Thermal correlation of the spin-½ XXZ model on the Lieb lattice with two types of bond at T = 20

The infinite Lieb lattice has sites A, B and C in each cell (x,y). With a bare letter meaning cell 0, the bonds of type 1 are the translates of A–B, A–B(−1,0) and A–C; those of type 2 are the translates of A–C(0,−1). Each site has Pauli matrices X, Y, Z, and H is the sum of XᵢXⱼ + YᵢYⱼ + 3 ZᵢZⱼ over bonds of type 1 and 2 XᵢXⱼ + 2 YᵢYⱼ + 6 ZᵢZⱼ over bonds of type 2. Bound ⟨Z₁Z₂⟩, where spin 1 is on A and spin 2 is on C(0,−1), in any equilibrium state at temperature T = 20 that has all of H's symmetries.

Bounds are rounded outwards (lower ones down, upper ones up), unless marked "about". Gaps come from the printed numbers.

In equilibrium no local operator a can lower the free energy, which gives the energy–entropy balance ⟨a†[H,a]⟩/T ≥ ⟨a†a⟩ ln(⟨a†a⟩/⟨aa†⟩). The right side is convex, and so at least its tangent (1 + t)⟨a†a⟩ − c⟨aa†⟩ whenever c ≥ eᵗ.

Number the nearby sites 3 = B, 4 = B(−1,0), 5 = C, 6 = A(0,−1). Then [H, X₁] = −2iZ₁Y₃ + 6iY₁Z₃ − 2iZ₁Y₄ + 6iY₁Z₄ − 2iZ₁Y₅ + 6iY₁Z₅ − 4iZ₁Y₂ + 12iY₁Z₂ and [H, Z₁] = −2iY₁X₃ + 2iX₁Y₃ − 2iY₁X₄ + 2iX₁Y₄ − 2iY₁X₅ + 2iX₁Y₅ − 4iY₁X₂ + 4iX₁Y₂, and so on. Symmetry, with complex conjugation, reduces the averages needed below to m₁ = ⟨Z₁Z₂⟩, m₂ = ⟨X₁X₂⟩, m₃ = ⟨X₁X₅⟩, m₄ = ⟨Z₁Z₅⟩, m₅ = ⟨Z₁Z₆⟩ and m₆ = ⟨X₁X₃⟩. Each inequality is scaled to whole numbers.

For a lower bound:
a = X₂ + iZ₁Y₂ has ⟨a†a⟩ = 2 − 2m₁, ⟨aa†⟩ = 2 + 2m₁ and ⟨a†[H,a]⟩ = 24 − 24m₁ − 16m₂ − 8m₃ − 12m₄ + 12m₅ − 8m₆, and with t = 3/2, c = 9/2 gives 26 + 64m₁ − 4m₂ − 2m₃ − 3m₄ + 3m₅ − 2m₆ ≥ 0.
As no m exceeds 1 in size, m₁ ≥ −5/8.

For an upper bound:
a = X₂ − iZ₁Y₂ has ⟨a†a⟩ = 2 + 2m₁, ⟨aa†⟩ = 2 − 2m₁ and ⟨a†[H,a]⟩ = −24 − 24m₁ − 8m₃ − 12m₄ − 12m₅ − 8m₆, and with t = 1/8, c = 17/15 gives −71 − 343m₁ − 24m₃ − 36m₄ − 36m₅ − 24m₆ ≥ 0.
The positive operator (1 + Z₂Z₆)(1 + Z₁Z₆) gives 1 + m₁ + m₄ + m₅ ≥ 0.
Added with weights 1, 33, these make −38 − 310m₁ − 24m₃ − 3m₄ − 3m₅ − 24m₆ ≥ 0. As no m exceeds 1 in size, m₁ ≤ 8/155, about 0.052.

Imposing this for every a on k connected sites, at 12 equally spaced t up to ±1.1, with stationarity and positive density matrices on k + 1 sites, is a semidefinite program. Gaps are relative to the size of a 14-site cluster's uncertified −0.30.
k | shapes of k sites | unknown averages | m₁ ≥ | m₁ ≤ | gap | time
1 | 3 | 6 | −1.000 | 0.722 | 574% | 0.2 s
2 | 3 | 18 | −0.445 | −0.158 | 96% | 0.4 s
3 | 6 | 136 | −0.358 | −0.232 | 42% | 5 s

At k = 3, the range is [−1.000, 1.000] without the balance inequalities, [−0.975, −0.223] with only the negative t, [−0.358, −0.189] with only the positive t, and [−0.361, −0.228] with four t up to ±0.9. Leaving out stationarity changes neither end by as much as 0.001. At other temperatures, with the t spaced to suit, it is [−0.079, −0.072] at T = 80, [−0.165, −0.137] at T = 40, [−0.709, −0.309] at T = 10 and [−0.995, −0.333] at T = 5.